Ground-state bootstrap of a loop of three Josephson junctions

Superconducting islands 1 and 2 and the ground, 0, are joined by the junctions 1–0, 1–2 (area 0.5, flux phase π/2) and 2–0. A junction of the default area, 1, has capacitance C and Josephson energy 1, in units of e²/2C. A further capacitance C joins 1–2. H = 4nᵀc⁻¹n + V, where c is the capacitance matrix in units of C, nⱼ = −i ∂/∂φⱼ counts Cooper pairs, with no cut-off, and
  V = −cos φ₁ − cos φ₂ + 0.5 sin(φ₁ − φ₂).
Bound the ground energy E₀ on both sides.

Bounds, including derived ones, are rounded outwards (lower ones down, upper ones up). Gaps and growth factors come from the printed numbers, and keep two significant digits.

Here c = [2.5, −1.5; −1.5, 2.5], so the charging energy is 2.5n₁² + 3n₁n₂ + 2.5n₂². The ground state is invariant under (φ₁, φ₂) → (−φ₂, −φ₁). For an angle θ, write i[H, θ] = 2κm with [θ, m] = i, and V′ = i[m, V]. The stationarity of m sin tθ is the recursion 2κt⟨m cos tθ m⟩ = ⟨V′ sin tθ⟩ − ½κt³⟨cos tθ⟩. For instance, at t = 1:
  θ = φ₁: κ = 2.5, m = n₁ + 0.6n₂, V′ = sin φ₁ + 0.6 sin φ₂ + 0.2 cos(φ₁ − φ₂)
    ⟨m cos θ m⟩ = 0.1 − 0.25⟨cos φ₁⟩ + 0.02⟨sin φ₂⟩ − 0.1⟨cos 2φ₁⟩ − 0.06⟨cos(φ₁ + φ₂)⟩ + 0.06⟨cos(φ₁ − φ₂)⟩ + 0.02⟨sin(2φ₁ − φ₂)⟩
  θ = φ₁ − φ₂: κ = 2, m = 0.5n₁ − 0.5n₂, V′ = 0.5 sin φ₁ − 0.5 sin φ₂ + 0.5 cos(φ₁ − φ₂)
    ⟨m cos θ m⟩ = (⟨cos φ₁⟩ + ⟨cos φ₂⟩ − 4⟨cos(φ₁ − φ₂)⟩ − ⟨cos(2φ₁ − φ₂)⟩ − ⟨cos(φ₁ − 2φ₂)⟩ + ⟨sin(2φ₁ − 2φ₂)⟩)/16

For a real periodic F, H is the local energy ε = (H exp F)/exp F plus a positive form in the operators ∂ⱼ − ∂ⱼF. Take
  F = 0.27 cos φ₁ + 0.27 cos φ₂ − 0.17 sin(φ₁ − φ₂)
  ∂₁F = −0.27 sin φ₁ − 0.17 cos(φ₁ − φ₂)
  ∂₂F = −0.27 sin φ₂ + 0.17 cos(φ₁ − φ₂)
  ε = −0.21115 − 0.325 cos φ₁ + 0.0459 sin φ₁ − 0.325 cos φ₂ − 0.0459 sin φ₂ + 0.091125 cos 2φ₁ + 0.10935 cos(φ₁ + φ₂) − 0.10935 cos(φ₁ − φ₂) + 0.16 sin(φ₁ − φ₂) + 0.091125 cos 2φ₂ − 0.0459 sin(2φ₁ − φ₂) − 0.0459 sin(φ₁ − 2φ₂) − 0.0289 cos(2φ₁ − 2φ₂)
A sum of squares proves ε ≥ −0.84, so E₀ ≥ −0.84. With more harmonics,
  F = 0.33 cos φ₁ + 0.33 cos φ₂ − 0.01 cos 2φ₁ − 0.01 cos(φ₁ + φ₂) + 0.04 cos(φ₁ − φ₂) − 0.19 sin(φ₁ − φ₂) − 0.01 cos 2φ₂
  ε = −0.31135 − 0.1585 cos φ₁ + 0.0627 sin φ₁ − 0.1585 cos φ₂ − 0.0627 sin φ₂ + 0.036125 cos 2φ₁ + 0.08495 cos(φ₁ + φ₂) − 0.08495 cos(φ₁ − φ₂) + 0.12 sin(φ₁ − φ₂) + 0.036125 cos 2φ₂ − 0.0165 cos 3φ₁ − 0.0231 cos(2φ₁ + φ₂) + 0.0231 cos(2φ₁ − φ₂) − 0.0627 sin(2φ₁ − φ₂) − 0.0231 cos(φ₁ + 2φ₂) + 0.0231 cos(φ₁ − 2φ₂) − 0.0627 sin(φ₁ − 2φ₂) − 0.0165 cos 3φ₂ + 0.0005 cos 4φ₁ + 0.0008 cos(3φ₁ + φ₂) − 0.0008 cos(3φ₁ − φ₂) + 0.0038 sin(3φ₁ − φ₂) + 0.001 cos(2φ₁ + 2φ₂) − 0.0351 cos(2φ₁ − 2φ₂) − 0.0152 sin(2φ₁ − 2φ₂) + 0.0008 cos(φ₁ + 3φ₂) − 0.0008 cos(φ₁ − 3φ₂) + 0.0038 sin(φ₁ − 3φ₂) + 0.0005 cos 4φ₂
Now ε ≥ −0.63, so E₀ ≥ −0.63.

At level L, an operator O combines products of up to L of V's exponentials, and of up to L − 1 with one nⱼ. Every state has ⟨O†O⟩ ≥ 0, and the ground state is stationary and has ⟨O†[H, O]⟩ ≥ 0 too. The least and greatest ⟨H⟩ that they allow bound E₀, by exactly checked semidefinite duals. The gap is from the lower bound to the best trial energy, relative to the energy gained from V, −E₀ ≈ 0.449.

L | operators | lower, from ⟨O†O⟩ alone | lower | upper | gap | seconds
1 | 9 | −0.681 | −0.540 | none | 0.20 | 0.04
2 | 33 | −0.462 | −0.44956 | 0.333 | 7.2×10⁻⁴ | 0.3
3 | 75 | −0.44947 | −0.449235927 | 0.089 | 5.6×10⁻⁸ | 4

Trial states give E₀ ≤ −0.386 (a product state) and E₀ ≤ −0.449235902 (all |nⱼ| ≤ 15). The bootstrap's upper bound can't pass about −0.21, the ground energy with n shifted by (1/3, 1/3), whose commutators are the same. With constraints left out at level 2:

restriction | lower | distance from the best trial energy grows by
only multiples of one term's angle | −0.4507 | ×4.5
⟨O†[H, O]⟩ ≥ 0 only at level 1, stationarity kept | −0.4590 | ×30
no product of two exponentials | −0.470 | ×64
no new operator uses φ₁ or φ₂ | −0.523 | ×230
no new operator uses φ₁ − φ₂ | −0.4592 | ×31

The constraints bound other means too. The last two columns are uncertified.

mean of | certified at level 2, with ⟨H⟩ ≤ the trial energy | an optimum of ⟨O†O⟩ ≥ 0 at level 1 | product state
cos φ₁ | [0.368, 0.380] | 0.47 | 0.36
sin(φ₁ − φ₂) | [−0.251, −0.239] | −0.31 | −0.046
n₁² | [0.1043, 0.1110] | 0.11 | 0.072
n₁n₂ | [−0.0409, −0.0371] | −0.043 | 0 within 10⁻⁴
cos(φ₁ − φ₂) | [0.197, 0.212] | 0.32 | 0.13

O = cos φ₁ + 0.9 sin φ₁ − cos φ₂ + 0.9 sin φ₂ has zero mean, ⟨O[H, O]⟩ ≤ 5.542 and ⟨O²⟩ ≥ 1.969, so E₁ − E₀ ≤ 2.815 (diagonalization gives 1.904). With a flux phase of 0 on junction 1–2 instead, level 2 and a trial state put E₀ in [−0.54492, −0.54430], lower by at least 0.0950. With a flux phase of π on junction 1–2 instead, level 2 and a trial state put E₀ in [−0.34082, −0.34068], higher by at least 0.108. Second-order perturbation theory gives −0.4625, which is provably too low.